Building the Kantorovich potential of three dipoles on 13 sites of a triangular lattice

A finite lattice model has three dipoles, at most one per site. Along two unit vectors at 60°, the sites are A (0,0), B (2,0), C (0,1), D (1,1), E (2,1), F (3,1), G (0,2), H (1,2), J (2,2), K (0,3), L (1,3), M (2,3), P (1,4):

  A   B
   C D E F
    G H J
     K L M
        P

The dipolar pair energy 200/r³ is rounded to w = 200, 38, 25, 11, 7, 5, 4, 2, 2 at squared distances r² = 1, 3, 4, 7, 9, 12, 13, 19, 21. The mean occupations are ρ = A 0.4, B 0.3, C 0.3, D 0.3, E 0.2, F 0.2, G 0.3, H 0.1, J 0.1, K 0.1, L 0.3, M 0.1, P 0.3. A plan is a mixture of configurations (lists of occupied sites) with these means, and V is the least mean repulsion of any plan. No quantum state with these occupations has less.

The pair energies are
   B   C   D   E   F   G   H   J   K   L   M   P
A 25 200  38  11   4  25  11   5   7   4   2   2
B     38 200 200  38  25  38  25  11  11   7   4
C        200  25   7 200  38  11  25  11   5   4
D            200  25 200 200  38  38  25  11   7
E                200  38 200 200  25  38  25  11
F                     11  38 200  11  25  38  11
G                        200  25 200  38  11  11
H                            200 200 200  38  25
J                                 38 200 200  38
K                                    200  25  38
L                                        200 200
M                                            200

Given any potential u on the sites, call a configuration's repulsion minus its sum of u its net energy. If c is the lowest of the 286 net energies, averaging gives V ≥ c + Σ u_i ρ_i. Start from the Fermi–Amaldi potential, 2/3 of Σ_{j≠i} w_ij ρ_j, rounded: u = A 62, B 99, C 153, D 186, E 162, F 70, G 137, H 204, J 151, K 127, L 120, M 113, P 69. The lowest is CHM, with c = 81 − 153 − 204 − 113 = −389, so V ≥ −389 + 359.9 = −29.1.

If every lowest configuration has at most k dipoles in a set S, but ρ(S) > k, raising u on S by δ gains δ(ρ(S) − k), until a fuller configuration ties. Each step scans many sets for an S with a large gain. It lists the configurations that are lowest, then one that ties with them soonest and its present net energy.
1. S = ABDFGLP has ρ = 2.1 but gets none from CHM. CEL has 1 there, at 74 − 153 − 162 − 120 = −361, so δ = 28. Now u = (90, 127, 153, 214, 162, 98, 165, 204, 151, 127, 148, 113, 97), c = −389, V ≥ 29.7.
2. S = ABEFGK has ρ = 1.5 but gets at most 1 from CEL, CHM. BGJ has 2 there, at 75 − 127 − 165 − 151 = −368, so δ = 21. Now u = (111, 148, 153, 214, 183, 119, 186, 204, 151, 148, 148, 113, 97), c = −410, V ≥ 40.2.
3. S = ABCFP has ρ = 1.5 but gets 1 from BGJ, CEL. CEP has 2 there, at 40 − 153 − 183 − 97 = −393, so δ = 17. Now u = (128, 165, 170, 214, 183, 136, 186, 204, 151, 148, 148, 113, 114), c = −427, V ≥ 48.7.
4. S = AM has ρ = 0.5 but gets none from BGJ, CEL, CEP, CFH. ABH has 1 there, at 74 − 128 − 165 − 204 = −423, so δ = 4. Now u = (132, 165, 170, 214, 183, 136, 186, 204, 151, 148, 148, 117, 114), c = −427, V ≥ 50.7.
5. S = ACFGJKLMP has ρ = 2.1 but gets at most 2 from ABH, ADL, AEG, BGJ, CEL, CEP, CFH. AFG has 3 there, at 40 − 132 − 136 − 186 = −414, so δ = 13. Now u = (145, 165, 183, 214, 183, 149, 199, 204, 164, 161, 161, 130, 127), c = −453, V ≥ 52.
6. S = ABEFHJKLMP has ρ = 2.1 but gets 2 from ADL, AEG, AFG, AGJ, BGJ, CEL, CEP, CFH. AEK has 3 there, at 43 − 145 − 183 − 161 = −446, so δ = 7. Now u = (152, 172, 183, 214, 190, 156, 199, 211, 171, 168, 168, 137, 134), c = −467, V ≥ 52.7.
7. S = BFKLMP has ρ = 1.3 but gets at most 1 from ADL, AEG, AEK, AFG, AGJ, BGJ, CEL, CEP, CFH. BGL has 2 there, at 74 − 172 − 199 − 168 = −465, so δ = 2. Now u = (152, 174, 183, 214, 190, 158, 199, 211, 171, 170, 170, 139, 136), c = −469, V ≥ 53.3.
8. S = FJKLMP has ρ = 1.1 but gets 1 from ADL, AEK, AFG, BGJ, BGL, BGM, BGP, CEL, CEP, CFH. CFK has 2 there, at 43 − 183 − 158 − 170 = −468, so δ = 1. Now u = (152, 174, 183, 214, 190, 159, 199, 211, 172, 171, 171, 140, 137), c = −470, V ≥ 53.4.

No set is short now, yet the lowest configurations still can't be mixed into ρ. Maximizing over all potentials at once, a linear program, gives u = (158, 178, 187, 214, 181, 157, 190, 208, 177, 169, 165, 145, 142), c = −470 and V ≥ 53.5. Its lowest configurations do yield a plan, which attains that bound:
probability | configuration | repulsion | sum of u
0.3 | ADL | 38 + 4 + 25 = 67 | 537
0.2 | CEP | 25 + 4 + 11 = 40 | 510
0.1 | AFH | 4 + 11 + 38 = 53 | 523
0.1 | BGJ | 25 + 25 + 25 = 75 | 545
0.1 | BGM | 25 + 7 + 11 = 43 | 513
0.1 | BGP | 25 + 4 + 11 = 40 | 510
0.1 | CFK | 7 + 25 + 11 = 43 | 513
Hence V = 0.3·67 + 0.2·40 + 0.1·53 + 0.1·75 + 0.1·43 + 0.1·40 + 0.1·43 = 53.5, which is 216.65 below the mean field, Σ_{i<j} w_ij ρ_i ρ_j = 270.15. Relative to that 216.65, the gap was 38% initially, 6.1% after step 2, 1.3% after step 4, 0.37% after step 6 and 0.046% after step 8.

Other starting points would have given:
trial potential | u, rounded | lowest | V ≥ | gap
zero | 0, 0, 0, 0, 0, 0, 0, 0, 0, 0, 0, 0, 0 | AFP | 17 | 17%
the Hartree potential Σ_{j≠i} w_ij ρ_j | 94, 149, 230, 279, 243, 105, 206, 306, 227, 190, 180, 170, 103 | CHM | −84.4 | 64%
the potential of ρ less the one unit of charge nearest the site (its own first) | 22, 42, 90, 139, 83, 26, 66, 126, 47, 42, 40, 22, 13 | CHP | 9.3 | 20%